Handy–Bessis bounds for the well x⁸ − 0.1x⁷ − x⁵ + 5x² − 2x

A particle on the whole line has H = p² + V, with V = x⁸ − 0.1x⁷ − x⁵ + 5x² − 2x and ħ = 2m = 1. Bound the lowest level, E₀.

Bounds, including derived ones, are rounded outwards (lower ones down, upper ones up). Widths come from the printed numbers.

The lowest state has no node, so μₜ = ∫xᵗψ dx are the moments of a positive measure. For a test function h, (H − E)h = R with
  R = −h″ + (x⁸ − 0.1x⁷ − x⁵ + 5x² − 2x − E)h.
At E = E₀, ∫Rψ dx = 0. Taking h = xᵗ gives
  μₜ₊₈ − 0.1μₜ₊₇ − μₜ₊₅ + 5μₜ₊₂ − 2μₜ₊₁ − Eμₜ − t(t − 1)μₜ₋₂ = 0
With μ₀ = 1, in terms of E, μ₁, μ₂, μ₃, μ₄, μ₅, μ₆ and μ₇,
  μ₈ = E + 2μ₁ − 5μ₂ + μ₅ + 0.1μ₇
  μ₉ = 0.1E + 0.2μ₁ + Eμ₁ + 1.5μ₂ − 5μ₃ + 0.1μ₅ + μ₆ + 0.01μ₇
  μ₁₀ = 2 + 0.01E + 0.02μ₁ + 0.1Eμ₁ + 0.15μ₂ + Eμ₂ + 1.5μ₃ − 5μ₄ + 0.01μ₅ + 0.1μ₆ + 1.001μ₇
  μ₁₁ = (2000 + 10010E + 80020μ₁ + 100Eμ₁ − 49850μ₂ + 1000Eμ₂ + 1500μ₃ + 10000Eμ₃ + 15000μ₄ − 39990μ₅ + 100μ₆ + 2001μ₇)/10000

Their Hankel matrix must be positive. For instance,
  μ₆μ₈ − μ₇² = Eμ₆ + 2μ₁μ₆ − 5μ₂μ₆ + μ₅μ₆ + 0.1μ₆μ₇ − μ₇² ≥ 0
Where that fails, some h has R > 0, which the integral above forbids at E₀. At E = 1.3,
  h = x⁴ − x³ − 3x² + x + 4.2
  h″ = 12x² − 6x − 6
  R = x¹² − 1.1x¹¹ − 2.9x¹⁰ + 0.3x⁹ + 5.1x⁸ + 2.58x⁷ + 4x⁶ − 11.2x⁵ − 14.3x⁴ + 12.3x³ + 10.9x² − 3.7x + 0.54
R is positive, with minimum 0.26 at x ≈ 0.144. As h > 0 too, the local energy E + R/h exceeds E, and E₀ > 1.3 (Barta).
At E = 2.5,
  h = x⁶ − 1.3x⁵ − 6x⁴ + 5.5x³ + 15x² − 7x − 13.6
  h″ = 30x⁴ − 26x³ − 72x² + 33x + 30
  R = x¹⁴ − 1.4x¹³ − 5.87x¹² + 5.1x¹¹ + 15.75x¹⁰ − 2.5x⁹ − 13.4x⁸ − 22.14x⁷ − 22.9x⁶ + 56.35x⁵ + 49x⁴ − 52.75x³ − 19.5x² + 11.7x + 4
R is positive, with minimum 0.16 at x ≈ −0.375. Here h changes sign at x ≈ −1.10 and 1.61. Kept only where h < 0, so that hR < 0, the test function is a trial state of energy below E, so E₀ < 2.5.
The table has the best bounds found as more moments are used, each with an exactly checked h. Diagonalization guides the search for E. The interval's width is relative to the first excitation energy, E₁ − E₀ ≈ 5.14.

moments up to | matrix size | E₀ | width | seconds
x⁸ | 5 | ≥ −0.3 | — | 0.03
x¹⁰ | 6 | ≥ −0.3 | — | 0.03
x¹² | 7 | ≥ 1.5 | — | 0.03
x¹⁴ | 8 | [1.5, 2.39] | 0.17 | 0.05
x¹⁶ | 9 | [2.04, 2.38] | 0.066 | 0.08
x²⁰ | 11 | [2.119, 2.165] | 0.0089 | 0.1
x²⁴ | 13 | [2.1303, 2.1341] | 7.4×10⁻⁴ | 0.2
x²⁸ | 15 | [2.13335, 2.13373] | 7.4×10⁻⁵ | 0.2
x³² | 17 | [2.13342, 2.133523] | 2.0×10⁻⁵ | 0.3
x⁴⁰ | 21 | [2.1334952, 2.1334973] | 4.1×10⁻⁷ | 0.5

Any positive factor may multiply both the measure and the test function, which changes the recursion. With moments up to x¹⁶, and factors scaled to the diagonalized state's size:

factor | E₀ | width
exp(−0.4x²) | [2.093, 2.22] | 0.025
exp(−x²) | [2.087, 2.182] | 0.018
exp(−3x²) | [2.06, 2.38] | 0.062
exp(−0.4x⁴) | [2.04, 2.43] | 0.076
exp(−x⁴) | ≤ 2.8 | —
exp(−2x⁴) | ≤ 3.1 | —

With the factor exp(−x²),
  R = −h″ + 4xh′ + (x⁸ − 0.1x⁷ − x⁵ + x² − 2x + 2 − E)h
  μₜ₊₈ − 0.1μₜ₊₇ − μₜ₊₅ + μₜ₊₂ − 2μₜ₊₁ + [2(2t + 1) − E]μₜ − t(t − 1)μₜ₋₂ = 0
At E = 2.07,
  h = x⁸ − x⁷ − 3x⁶ − 1.3x³ − 2x² + 22x + 47.6
  h′ = 8x⁷ − 7x⁶ − 18x⁵ − 3.9x² − 4x + 22
  h″ = 56x⁶ − 42x⁵ − 90x⁴ − 7.8x − 4
  R = x¹⁶ − 1.1x¹⁵ − 2.9x¹⁴ − 0.7x¹³ + x¹² + 1.7x¹¹ − 0.87x¹⁰ + 19.2x⁹ + 77.63x⁸ − 24.69x⁷ − 149.79x⁶ − 6.9x⁵ + 90.6x⁴ + 10.491x³ − 12.26x² − 0.94x + 0.668
R is positive, with minimum 0.14 at x ≈ 0.261. Also h > 0, so E₀ > 2.07.
At E = 2.22,
  h = x⁶ + 2x⁵ + 3x⁴ + x³ + 4x² − 20x − 44.7
  h′ = 6x⁵ + 10x⁴ + 12x³ + 3x² + 8x − 20
  h″ = 30x⁴ + 40x³ + 36x² + 6x + 8
  R = x¹⁴ + 1.9x¹³ + 2.8x¹² − 0.3x¹¹ + 1.9x¹⁰ − 23.4x⁹ − 42.7x⁸ + 0.47x⁷ + 42.78x⁶ + 79.26x⁵ + 19.34x⁴ − 56.22x³ − 9.58x² + 7.8x + 1.834
R is positive, with minimum 0.13 at x ≈ −0.284. Here h changes sign at x ≈ −1.46 and 1.63, so E₀ < 2.22.

moments up to | E₀ with this factor | width | seconds
x⁸ | ≥ 0.8 | — | 0.01
x¹⁰ | [1.88, 3.1] | 0.24 | 0.02
x¹² | [1.98, 2.30] | 0.062 | 0.03
x¹⁴ | [2.01, 2.20] | 0.037 | 0.04
x¹⁶ | [2.087, 2.182] | 0.018 | 0.04
x²⁰ | [2.125, 2.141] | 0.0031 | 0.07
x²⁴ | [2.1324, 2.1348] | 4.7×10⁻⁴ | 0.1
x²⁸ | [2.13327, 2.13365] | 7.4×10⁻⁵ | 0.2
x³² | [2.133476, 2.133533] | 1.1×10⁻⁵ | 0.2
x⁴⁰ | [2.13349615, 2.1334975] | 2.6×10⁻⁷ | 0.4

Together, these bounds put E₀ in [2.13349615, 2.1334973].

Perturbation theory about the oscillator 4x², whose lowest state is exp(−x²), multiplies that state by 1 + h₁ + h₂ + …, with
  h₁ = (173040x − 88725x² + 25760x³ − 36750x⁴ + 15456x⁵ − 19600x⁶ + 960x⁷ − 8400x⁸)/268800
Its partial sums, of the terms as rounded, compare with the best bounds on E₀ as follows.

order | energy term | sum | (sum − nearer bound)/(E₁ − E₀)
0 and 1 | 681/256 ≈ 2.660 | 2.660 | 0.10
2 | ≈ −2.974 | −0.314 | −0.48
3 | ≈ 57.054 | 56.740 | 11

Let E* be the lowest level for V = x⁸ − 0.1x⁷ − 0.5x⁵ + 5x² − 2x. With test functions exp(−x²) h,
  R = −h″ + 4xh′ + (x⁸ − 0.1x⁷ − 0.5x⁵ + x² − 2x + 2 − E)h
  μₜ₊₈ − 0.1μₜ₊₇ − 0.5μₜ₊₅ + μₜ₊₂ − 2μₜ₊₁ + [2(2t + 1) − E]μₜ − t(t − 1)μₜ₋₂ = 0
  μ₈ = −2 + E + 2μ₁ − μ₂ + 0.5μ₅ + 0.1μ₇
  μ₉ = −0.2 + 0.1E − 5.8μ₁ + Eμ₁ + 1.9μ₂ − μ₃ + 0.05μ₅ + 0.5μ₆ + 0.01μ₇
  μ₁₀ = 1.98 + 0.01E − 0.58μ₁ + 0.1Eμ₁ − 9.81μ₂ + Eμ₂ + 1.9μ₃ − μ₄ + 0.005μ₅ + 0.05μ₆ + 0.501μ₇
At E = 1.95,
  h = x⁴ − 10x³ + 300x + 660
  h′ = 4x³ − 30x² + 300
  h″ = 12x² − 60x
  R = x¹² − 10.1x¹¹ + x¹⁰ + 299.5x⁹ + 635x⁸ − 66x⁷ − 149x⁶ − 342x⁵ + 36.05x⁴ + 179.5x³ + 48x² − 45x + 33
R is positive, with minimum 27 at x ≈ 0.222. Also h > 0, so E* > 1.95.
At E = 2.36,
  h = x⁴ + x³ + x² − 3.5x − 8.4
  h′ = 4x³ + 3x² + 2x − 3.5
  h″ = 12x² + 6x + 2
  R = x¹² + 0.9x¹¹ + 0.9x¹⁰ − 4.1x⁹ − 8.55x⁸ + 0.34x⁷ + 2.75x⁶ + 3.2x⁵ + 14.64x⁴ + 6.14x³ − 5.76x² − 1.94x + 1.024
R is positive, with minimum 0.13 at x ≈ 0.382. Here h changes sign at x ≈ −1.44 and 1.63, so E* < 2.36.
Moments up to x⁴⁰ put E* in [2.17869714, 2.1786981], and E* − E₀ in [0.04519984, 0.04520195].